A sum of squares for two coupled anharmonic coordinates

(a) A particle in two dimensions has H = −∇² + V with V = 9x⁴ + x²y²/4 + y⁴ + x²/2 − 2y² (ħ²/2m = 1). E₀ is its lowest energy. Enclose E₀ between a sum of squares and a Gaussian.
(b) As in (a), with V = 9x⁴ + x²y²/2 + y⁴ + x²/2 − 2y².
(c) As in (a), with V = 9x⁴ + x²y² + y⁴ + x²/2 − 2y².

Bounds are rounded outwards (lower ones down, upper ones up). Gaps and percentages come from the rounded numbers as printed.

(a) For any real vector field W, H = ΣAᵢ†Aᵢ + U with Aᵢ = ∂ᵢ + Wᵢ and U = V + div W − |W|². So E₀ ≥ min U.

W = (x, y) has div W = 2 and |W|² = x² + y², so
  U = 9x⁴ + x²y²/4 + y⁴ − x²/2 − 3y² + 2
    = 9(x² + y²/72 − 1/36)² + (575/576)(y² − 862/575)² − 144/575
and E₀ ≥ −144/575 > −0.26.

W = (2x, y/2) has div W = 5/2 and |W|² = 4x² + y²/4, so
  U = 9x⁴ + x²y²/4 + y⁴ − 7x²/2 − 9y²/4 + 5/2
    = 9(x² + y²/72 − 7/36)² + (575/576)(y² − 634/575)² + 544/575
and E₀ ≥ 544/575 > 0.94.

Upper bound. Let ψ² be Gaussian with variances (α, β) and mean 0, so that its kinetic energy is 1/(4α) + 1/(4β). Here ⟨V⟩ = 27α² + αβ/4 + 3β² + α/2 − 2β. With α = 1/6 and β = 1/2, E₀ ≤ (3/2 + 1/2) + (3/4 + 1/48 + 3/4 + 1/12 − 1) = 125/48 < 2.61.

So 0.94 ≤ E₀ ≤ 2.61, a gap of 48% of the zero-point energy (3.46). Numerically (uncertified) E₀ ≈ 2.455. On the same scale the lower bounds −0.26 and 0.94 miss it by 78% and 44%, and the upper by 4.5%.

(b) W = (x, y) has div W = 2 and |W|² = x² + y², so
  U = 9x⁴ + x²y²/2 + y⁴ − x²/2 − 3y² + 2
    = 9(x² + y²/36 − 1/36)² + (143/144)(y² − 215/143)² − 36/143
and E₀ ≥ −36/143 > −0.26.

W = (2x, y/2) has div W = 5/2 and |W|² = 4x² + y²/4, so
  U = 9x⁴ + x²y²/2 + y⁴ − 7x²/2 − 9y²/4 + 5/2
    = 9(x² + y²/36 − 7/36)² + (143/144)(y² − 155/143)² + 142/143
and E₀ ≥ 142/143 > 0.99.

Upper bound. Here ⟨V⟩ = 27α² + αβ/2 + 3β² + α/2 − 2β. With α = 1/6 and β = 1/2, E₀ ≤ (3/2 + 1/2) + (3/4 + 1/24 + 3/4 + 1/12 − 1) = 21/8 < 2.63.

So 0.99 ≤ E₀ ≤ 2.63, a gap of 47% of the zero-point energy (3.48). Numerically (uncertified) E₀ ≈ 2.480. On the same scale the lower bounds −0.26 and 0.99 miss it by 79% and 43%, and the upper by 4.3%.

(c) W = (x, y) has div W = 2 and |W|² = x² + y², so
  U = 9x⁴ + x²y² + y⁴ − x²/2 − 3y² + 2
    = 9(x² + y²/18 − 1/36)² + (35/36)(y² − 107/70)² − 39/140
and E₀ ≥ −39/140 > −0.28.

W = (5x/2, y/2) has div W = 3 and |W|² = 25x²/4 + y²/4, so
  U = 9x⁴ + x²y² + y⁴ − 23x²/4 − 9y²/4 + 3
    = 9(x² + y²/18 − 23/72)² + (35/36)(y² − 139/140)² + 629/560
and E₀ ≥ 629/560 > 1.12.

Upper bound. Here ⟨V⟩ = 27α² + αβ + 3β² + α/2 − 2β. With α = 1/6 and β = 1/2, E₀ ≤ (3/2 + 1/2) + (3/4 + 1/12 + 3/4 + 1/12 − 1) = 8/3 < 2.67.

So 1.12 ≤ E₀ ≤ 2.67, a gap of 44% of the zero-point energy (3.53). Numerically (uncertified) E₀ ≈ 2.527. On the same scale the lower bounds −0.28 and 1.12 miss it by 80% and 40%, and the upper by 4.1%.